Weighted cluster bounds for the extended Hubbard model of poly(2,5-thienylene methine)

An infinite chain of C5H3S units is modelled by one π orbital on each of the sites A, B, C, D, F (carbon); E (sulfur). Each cell's bonds, with the far end's cell offset in brackets, are of four types:
  α: A–B, C–D, with t = 2.6
  β: B–C, with t = 2.2
  γ: D–F, F–A(1), with t = 2.2
  δ: A–E, D–E, with t = 1.7
Coordination numbers are 3 for A and D, and 2 for B, C, E and F.

  H = Σ_bonds [−t T_ij + V q_i q_j] + Σ_sites (U/2) q_i²,

with T_ij = Σ_σ (c†_iσ c_jσ + h.c.) and q_i = n_i − Z_i. Here V = 1 and U = 5; Z = 1 on A, B, C, D and F; Z = 2 on E. Energies are in eV. There are n = 7/6 electrons per site, or 7 per cell, and e is the ground-state energy per site. How well do clusters of 2 to 7 sites bound e from below?

Bounds are rounded outwards (lower ones down, upper ones up), and levels are rounded down unless marked “about”. Unless stated otherwise, gaps and percentages come from the printed numbers.

Single bonds. Sharing each site's terms equally among its bonds writes H − μ Σ q_i, with μ = 5, as a sum of two-site operators h.
  α, 2 per cell (1 = A, 2 = B): h = −2.6 T_12 + q_1 q_2 + (5/6) q_1² + 1.25 q_2² − (5/3) q_1 − 2.5 q_2. With N = 0 to 4 electrons the lowest levels are 7.25, 0.4509, −4.7403, −3.65 and −13/12.
  β, 1 per cell (1 = B, 2 = C): h = −2.2 T_12 + q_1 q_2 + 1.25(q_1² + q_2²) − 2.5(q_1 + q_2). The levels are 8.5, 1.55, −3.7135, −3.45 and −1.5.
  γ, 2 per cell (1 = D, 2 = F): h = −2.2 T_12 + q_1 q_2 + (5/6) q_1² + 1.25 q_2² − (5/3) q_1 − 2.5 q_2. The levels are 7.25, 0.8379, −3.9527, −3.2516 and −13/12.
  δ, 2 per cell (1 = A, 2 = E): h = −1.7 T_12 + q_1 q_2 + (5/6) q_1² + 1.25 q_2² − (5/3) q_1 − 2.5 q_2. The levels are 14.5, 6.4385, 0.2917, −0.9932 and −5/6.
A cell has ⟨Σ q_i⟩ = 0, so e ≥ [2 × (−4.7403) − 3.7135 + 2 × (−3.9527) + 2 × (−0.9932)]/6 ≥ −3.8477.

Upper bounds come from trial states. Uncorrelated sites, filled at random so as to minimize just the on-site terms, have energy 0. A Hartree–Fock state in a doubled cell (local spins up to 0.21, hardly any net spin) gives e ≤ −1.8685. Matrix-product states of bond dimension 16, 40 and 100 give e ≤ −1.9365, −1.9586 and −1.9620. A gap is the distance from a lower bound to −1.9620, relative to the energy 1.9620 gained over the uncorrelated sites.

Anderson's clusters. Averaging a ground state over the lattice's symmetries keeps its energy and gives equivalent terms equal means. The equivalent sites are A ~ D and B ~ C. So if a cluster operator h has the same total coefficient, for each type of term, as one cell of H − μ Σ q_i, then 6e = ⟨h⟩, which is at least the lowest level λ of h over all sectors of particle number and Sᶻ. Each bound has its own best μ, and a cluster's means refer to a mixture of the lowest states of h with the right density. Several clusters (I, II, …) may share h, and then their λ add. In equal sharing, each of them counts once for every symmetric copy that it has per cell. The table gives the lower bound on e when each total is shared equally, and when the shares are optimized. Sites are named by position, so B1 is site B of cell 1.
row | sites | shape | bonds | largest sector | equal weights | optimized | gap | seconds
(a) | A0 B0 C0; D0 E0 F0; C0 D0 F0 | path; path; path | 1α 1β; 1γ 1δ; 1α 1γ | 9 | −2.7588 | −2.6276 | 34% | 0.2
(b) | A0 B0 C0; D0 E0 F0; D0 F0 A1 | path; path; path | 1α 1β; 1γ 1δ; 2γ | 9 | −2.9796 | −2.7458 | 40% | 0.2
(c) | C0 D0 E0 F0; A0 B0 C0 D0; C0 D0 F0 A1 | star; path; path | 1α 1γ 1δ; 2α 1β; 1α 2γ | 36 | −2.5846 | −2.3157 | 18% | 0.7
(d) | B0 C0 D0 E0 F0; A0 D0 E0 F0 A1 | tree; path | 1α 1β 1γ 1δ; 2γ 2δ | 100 | −2.5676 | −2.2641 | 15% | 1
(e) | A0 B0 C0 D0 E0 F0; A0 B0 C0 D0 F0 A1 | 5-ring, one dangling site; path | 2α 1β 1γ 2δ; 2α 1β 2γ | 400 | −2.3043 | −2.1317 | 8.6% | 3
(f) | A0 B0 C0 D0 E0 F0; B0 C0 D0 E0 F0 A1 | 5-ring, one dangling site; tree | 2α 1β 1γ 2δ; 1α 1β 2γ 1δ | 400 | −2.2974 | −2.1089 | 7.5% | 2
(g) | A0 B0 C0 D0 E0 F0 A1 | 5-ring, two dangling sites | 2α 1β 2γ 2δ | 1225 | −2.3234 | −2.0952 | 6.8% | 2
With equal weights (g) loses to some smaller cluster. Optimized, (d) with 5 sites beats every equal-weight row.

Number the sites as listed, from 1. Row (b) has bonds α 12, β 23 in I, γ 13, δ 12 in II and γ 12 23 in III. In its certificate, at μ = 1.28, h is the sum over rows of the coefficient times the average of the operators.
operators | equal share | mean at equal shares (uncertified) | optimized coefficient, rounded
T_ij on γ bonds, total −4.4:
  II: T_13 | 1/2 | 1.63 | −0.68
  III: T_12, T_23 | 1/2 | 1.37 | −3.72
q_i² on A and D, total 5:
  I: q_1² | 1/3 | 0.45 | 2.23
  II: q_1² | 1/3 | 0.45 | 2.51
  III: q_1², q_3² | 1/3 | 0.34 | 0.26
q_i² on B and C, total 5:
  I: q_2² | 1/2 | 0.45 | 5.05
  I: q_3² | 1/2 | 0.07 | −0.05
q_i² on F, total 2.5:
  II: q_3² | 2/3 | 0.44 | 0.3
  III: q_2² | 1/3 | 0.43 | 2.2
q_i q_j on γ bonds, total 2:
  II: q_1 q_3 | 1/2 | −0.29 | 0.99
  III: q_1 q_2, q_2 q_3 | 1/2 | −0.21 | 1.01
q_i on A and D, total −2.56:
  I: q_1 | 1/3 | −0.04 | −1.48
  II: q_1 | 1/3 | −0.02 | −0.8
  III: q_1, q_3 | 1/3 | 0.12 | −0.28
q_i on B and C, total −2.56:
  I: q_2 | 1/2 | 0.03 | −2.68
  I: q_3 | 1/2 | 0.01 | 0.12
q_i on F, total −1.28:
  II: q_3 | 2/3 | 0.30 | 0.36
  III: q_2 | 1/3 | 0.004 | −1.64
The terms that leave no choice add −5.2 T_12 − 2.2 T_23 + 2 q_1 q_2 + q_2 q_3 on I; −3.4 T_12 + 2.5 q_2² + 2 q_1 q_2 − 1.28 q_2 on II.
With 0, 1, 2, … electrons the lowest levels are about 14.27, 0.02, −9.003, −9.005, −9.005, −3.59, 6.19 on I; 20.80, 7.63, −2.07, −2.928, −2.929, −1.29, 3.36 on II; 5.39, −0.75, −4.44, −4.541, −4.540, −2.17, 1.55 on III. The proved minima give e ≥ [−9.0053 − 2.9294 − 4.5410]/6 ≥ −2.7460. A separate certificate, not shown, has less rounded coefficients, and its own minima over all particle numbers give −2.7458. Equal weights let ⟨q_2²⟩ in I exceed ⟨q_3²⟩ in I by 0.38, and the optimum brings both to about 0.40.

Reweighting (b) gains 0.2338, or 23% of its gap at equal weights. By the unrounded bounds of separate runs, reweighting only q_i² gives 64% of that gain, only T_ij gives 14%, only q_i gives 10% and only q_i q_j gives 2%. Reweighting all but q_i² gives 39%, all but T_ij gives 88%, all but q_i gives 73% and all but q_i q_j gives over 99%.

The gap 0.7838 of (b) splits among the terms of H by the difference of their uncertified means:
term | coefficient per site | mean in the bound | in the best trial state | part of the gap
T_ij on α bonds | −13/15 | 1.7800 | 1.2655 | 0.446
T_ij on β bonds | −11/30 | 0.7699 | 1.1779 | −0.150
T_ij on γ bonds | −11/15 | 1.3713 | 1.0765 | 0.216
T_ij on δ bonds | −17/30 | 1.2046 | 0.6724 | 0.302
q_i² on A and D | 5/6 | 0.3976 | 0.4019 | 0.004
q_i² on B and C | 5/6 | 0.4021 | 0.3813 | −0.017
q_i² on E | 5/12 | 0.4148 | 0.2178 | −0.082
q_i² on F | 5/12 | 0.4440 | 0.3407 | −0.043
q_i q_j on α bonds | 1/3 | −0.3233 | −0.1720 | 0.050
q_i q_j on β bonds | 1/6 | −0.0798 | −0.1491 | −0.012
q_i q_j on γ bonds | 1/3 | −0.2065 | −0.1294 | 0.026
q_i q_j on δ bonds | 1/3 | −0.2005 | −0.0694 | 0.044

Result: −2.0952 ≤ e ≤ −1.9620 eV, a gap of 6.8%. The lower bound comes from row (g), by a separate certificate that is not shown. The best mean-field energy found, −1.8685, is too high by 0.0935 to 0.2267.